Twelve s and d bosons between the O(6) and SU(3) limits: the lowest L = 2 level

In the interacting boson model of a nucleus, twelve bosons occupy one s and five d states. With n_d the number of d bosons, d̃_m = (−1)^m d_(−m) and T_k = [d† × d̃] coupled to rank k,
H = −Q·Q, Q = d†s + s†d̃ − 0.6 (√7/2) T₂,
in units of the quadrupole strength. Bound E, the lowest energy with angular momentum L = 2.

After allowing for any numerical error, bounds are rounded outwards (lower ones down, upper ones up), and gaps come from the printed numbers. In the pair matrices, diagonal elements are rounded down, and the others away from zero.

Q = 0.4 Q′ + 0.6 Q″ mixes generators of O(6) and SU(3), so Q·Q = 0.4 Q′·Q′ + 0.6 Q″·Q″ − 0.42 T₂·T₂. In the labels σ of O(6) and τ of O(5), Q′·Q′ = σ(σ + 4) − τ(τ + 3), while Q″·Q″ = C/2 − 3L(L + 1)/8 with the SU(3) Casimir C = λ² + μ² + λμ + 3λ + 3μ, and T₂·T₂ = [4n_d(n_d + 5) − 4τ(τ + 3) + L(L + 1)]/14. So at L = 2, H = f − 0.4 σ(σ + 4) − 0.3 C, with f = 0.6 n_d + 0.12 n_d² + 0.28 τ(τ + 3) + 1.53, and E is at least the sum of the parts' minima. This L allows τ = 1, 2, 4, 5, 7, … with n_d = τ, τ + 2, …, and f is least at n_d = 1, τ = 1. With σ ≤ 12 and C ≤ 24·27 (at λ = 24, μ = 0), E ≥ 3.37 − 76.8 − 194.4 ≥ −267.83. The first two parts both conserve τ, and together are tridiagonal in n_d, since σ(σ + 4) = 12·16 − P†P with P = d̃·d̃ − s². At τ = 1 the diagonal is (−29.43, −36.87, −36.95, −29.67, −15.03, 6.97) and the off-diagonal −0.4·(√1540, √2592, √2772, √2080, √900), with no eigenvalue below −67.85. Next, τ = 2 has none below −65.76, τ = 4 none below −59.39 and τ = 5 none below −55.06, nor do the remaining τ. So E ≥ −67.85 − 194.4 ≥ −262.25.

H is also a sum over 66 pairs, once one-body terms are shared among 11 partners. On the pair states (s², d²) of spin 0, (sd, d²) of spin 2 and d² of spin 4, the pair Hamiltonian, rounded so that its lowest eigenvalues can only fall, is [−0.9091, −4.4722; −4.4722, −1.5564], [−2.6028, 2.245; 2.245, −0.0264] and −0.6564, with lowest eigenvalues ≥ −5.7167, −3.903 and −0.6564. So E ≥ 66·(−5.7167) ≥ −377.31. Fixing ⟨L·L⟩ = 6 gives −262.02. That optimum is no state, since its unrounded moments give ⟨|d†s − s†d̃|²⟩ ≈ −162 and ⟨T₃·T₃⟩ ≈ −30.

Squares of one-body operators can't be negative, so they can be subtracted from H first, as can any multiple of L·L − 6, which vanishes in this sector. The best choice, rounded, is O₁†·O₁ + 0.037 T₃·T₃ + 0.3481 (L·L − 6), with O₁ = −0.198 d†s + 0.268 s†d̃ + 0.038 (√7/2) T₂. The pair matrices become [−0.9131, −4.2349; −4.2349, 2.3483], [−2.9013, 2.2401; 2.2401, 1.633] and −3.8211, with lowest eigenvalues ≥ −3.8205, −3.8214 and −3.8211. So E ≥ 66·(−3.8214) ≥ −252.22. Unrounded, the bound is −252.18. Reoptimized, it falls to −252.60 without the squares of rank 2 and −252.19 without T₃·T₃, while any other one kind can be left out to these digits.

The lowest L = 2 states of the three symmetry limits, and diagonalization (339 states), give upper bounds. The relaxations' moments are uncertified.
source | bound on E | ⟨n_d⟩ | ⟨n_d²⟩ | ⟨Q·Q⟩
U(5) vibrator | ≤ −78.62 | 1.00 | 1.00 | 78.63
O(6) γ-soft rotor | ≤ −197.76 | 5.23 | 30.62 | 197.77
SU(3) rotor | ≤ −246.05 | 7.70 | 62.08 | 246.05
diagonalization | ≤ −250.45 | 6.75 | 48.62 | 250.45
with squares (30 ms) | ≥ −252.18 | 6.65 | 50.11 | 252.18
pairs and L·L (20 ms) | ≥ −262.02 | 6.21 | 74.57 | 262.02
So −252.18 ≤ E ≤ −250.45, with the lower bound from the unrounded squares, which aren't printed. Relative to the quadrupole energy 250.45, the gaps are 6.9% for the separate Casimirs, 4.7% for the tridiagonal bound, 4.6% for pairs with ⟨L·L⟩ fixed and 0.69% with squares.

Two lower bounds and the upper bound, for even L up to 8:
L | tridiagonal | with squares | E ≤
0 | −265.17 | −254.27 | −252.65
2 | −262.25 | −252.18 | −250.45
4 | −256.59 | −247.29 | −245.32
6 | −248.17 | −239.60 | −237.31
8 | −236.96 | −229.10 | −226.44
E(2) − E(0) lies between 0.47 and 3.82, and the ratio [E(4) − E(0)]/[E(2) − E(0)] between 1.82 and 15.60.